A four-state model of the P–P spin correlation in diphosphorus, bounded by hand

Diphosphorus, P₂, has a bond of 1.89 Å along z. Take the Coulomb Hamiltonian Ĥ of 10 electrons (20 more are frozen) in 8 orbitals: 4σg² 4σu² 5σg² 2πu⁴ of Hartree–Fock (RHF) in cc-pVTZ, and the 3 virtual combinations closest to the STO-3G space. A is the P–P spin correlation, the scalar product of the valence spins on the two atoms. Atomic orbitals are the valence STO-3G functions, projected on the active orbitals and Löwdin-orthogonalized.

Keep only the RHF determinant Φ and the normalized parts 2πu² → 2πg² of ĤΦ, 5σg 2πu → 2πg 5σu of AΦ and 4σu² → 2πg² of ĤΦ. In that order, rounding defines a finite model. With rows separated by semicolons, the energy above Φ's, in 0.01 Eh, is
H = [0, 20, 0, 8; 20, 77, −1, 2; 0, −1, 71, 0; 8, 2, 0, 94],
and A = −1.125 + 0.01B, with
B = [0, 41, 42, 0; 41, 31, −23, 0; 42, −23, −7, 0; 0, 0, 0, 0].
Enclose ⟨B⟩ in the lowest eigenvector ψ of H, whose eigenvalue is E₀. Bounds are rounded outwards.

The bounds on s² and 2sΔ, and the second proof's energy U, are rounded up before they are used. Widths and the percentage come from the printed numbers.

Without its first row and column, H has Gershgorin discs that start at 77 − 1 − 2 = 74, 71 − 1 = 70 and 94 − 2 = 92. By interlacing, its second eigenvalue is at least β = 70. The discs of B give −83 ≤ B ≤ 95. A trial vector with mean energy U and variance σ² is within an angle of ψ whose sine s obeys s² ≤ σ²/(σ² + (β − U)²). If B has mean b and variance Δ² in it, splitting ψ along and across it gives b − 2sΔ − s²(b + 83) ≤ ⟨B⟩ ≤ b + 2sΔ + s²(95 − b).

Φ itself has U = b = 0, σ² = 20² + 8² = 464 and Δ² = 41² + 42² = 3445. So s² ≤ 464/(464 + 70²) ≈ 0.0866, 2sΔ ≤ 34.6, and ⟨B⟩ lies in [−42, 43].

First-order perturbation theory gives (1, −20/77, 0/71, −8/94), and 20 times that rounds to v = (20, −5, 0, −2). Then v·v = 429, Hv = (−116, 11, 5, −38) and Bv = (−205, 665, 955, 0), so U = −2299/429 ≈ −5.35897, σ² = 15046/429 − U² ≈ 6.3537, b = −7425/429 ≈ −17.308 and Δ² = 1396275/429 − b² ≈ 2955. So s² ≤ 6.3537/(6.3537 + 75.359²) ≈ 0.00112, 2sΔ ≤ 3.64, and ⟨B⟩ lies in [−21.1, −13.5].

Correcting each entry but the first by its residual over H_ii − U gives (20, −5 + 15.8/82.4, −5/76.4, −2 + 48.7/99.4), and 5 times that rounds to v = (100, −24, 0, −8). Then v·v = 10640, Hv = (−544, 136, 24, 0) and Bv = (−984, 3356, 4752, 0), so U = −57664/10640 ≈ −5.419549, σ² = 315008/10640 − U² ≈ 0.23451, b = −178944/10640 ≈ −16.818 and Δ² = 34812496/10640 − b² ≈ 2989. So s² ≤ 0.23451/(0.23451 + 75.42²) ≈ 4.13×10⁻⁵, 2sΔ ≤ 0.703, and ⟨B⟩ lies in [−17.6, −16.1].

A second proof needs no gap. If H + λB − L is positive, its mean in ψ gives λ⟨B⟩ ≥ L − E₀ ≥ L − U, with U = −5.4195 from the last v. Each L is just under the lowest eigenvalue of H + λB, found numerically, at the best of 12 round λ of each sign. For λ = 0.01 and L = −5.5976 that matrix is [5.5976, 20.41, 0.42, 8; 20.41, 82.9076, −1.23, 2; 0.42, −1.23, 76.5276, 0; 8, 2, 0, 99.5976]. Eliminating from the last row up, exactly but shown rounded, leaves [4.95501, 20.24935, 0.42; 20.24935, 82.86744, −1.23; 0.42, −1.23, 76.5276], then [4.95271, 20.2561; 20.2561, 82.84767], and finally 4.95271 − 20.2561²/82.84767 ≈ 0.0001. All pivots are positive, so ⟨B⟩ ≥ (−5.5976 + 5.4195)/0.01 = −17.81.

For λ = −0.01 and L = −5.2544 that matrix is [5.2544, 19.59, −0.42, 8; 19.59, 81.9444, −0.77, 2; −0.42, −0.77, 76.3244, 0; 8, 2, 0, 99.2544]. Eliminating from the last row up, exactly but shown rounded, leaves [4.60959, 19.4288, −0.42; 19.4288, 81.9041, −0.77; −0.42, −0.77, 76.3244], then [4.60728, 19.42456; 19.42456, 81.89633], and finally 4.60728 − 19.42456²/81.89633 ≈ 7×10⁻⁵. All pivots are positive, so ⟨B⟩ ≤ (−5.2544 + 5.4195)/(−0.01) = −16.51.

The second proof's interval is 1.2 times narrower than the first proof's best. Together they put ⟨B⟩ in [−17.6, −16.51], and this model's ⟨A⟩ in [−1.301, −1.2901]. Diagonalization (uncertified) gives E₀ = −5.4221, a second eigenvalue of 70.9 against β = 70, and ⟨B⟩ = −17.158, of whose size the width is 6.4%. With all ¹Ag states of these orbitals, ⟨A⟩ would be −1.463; the bounds cover neither the truncation nor the rounding.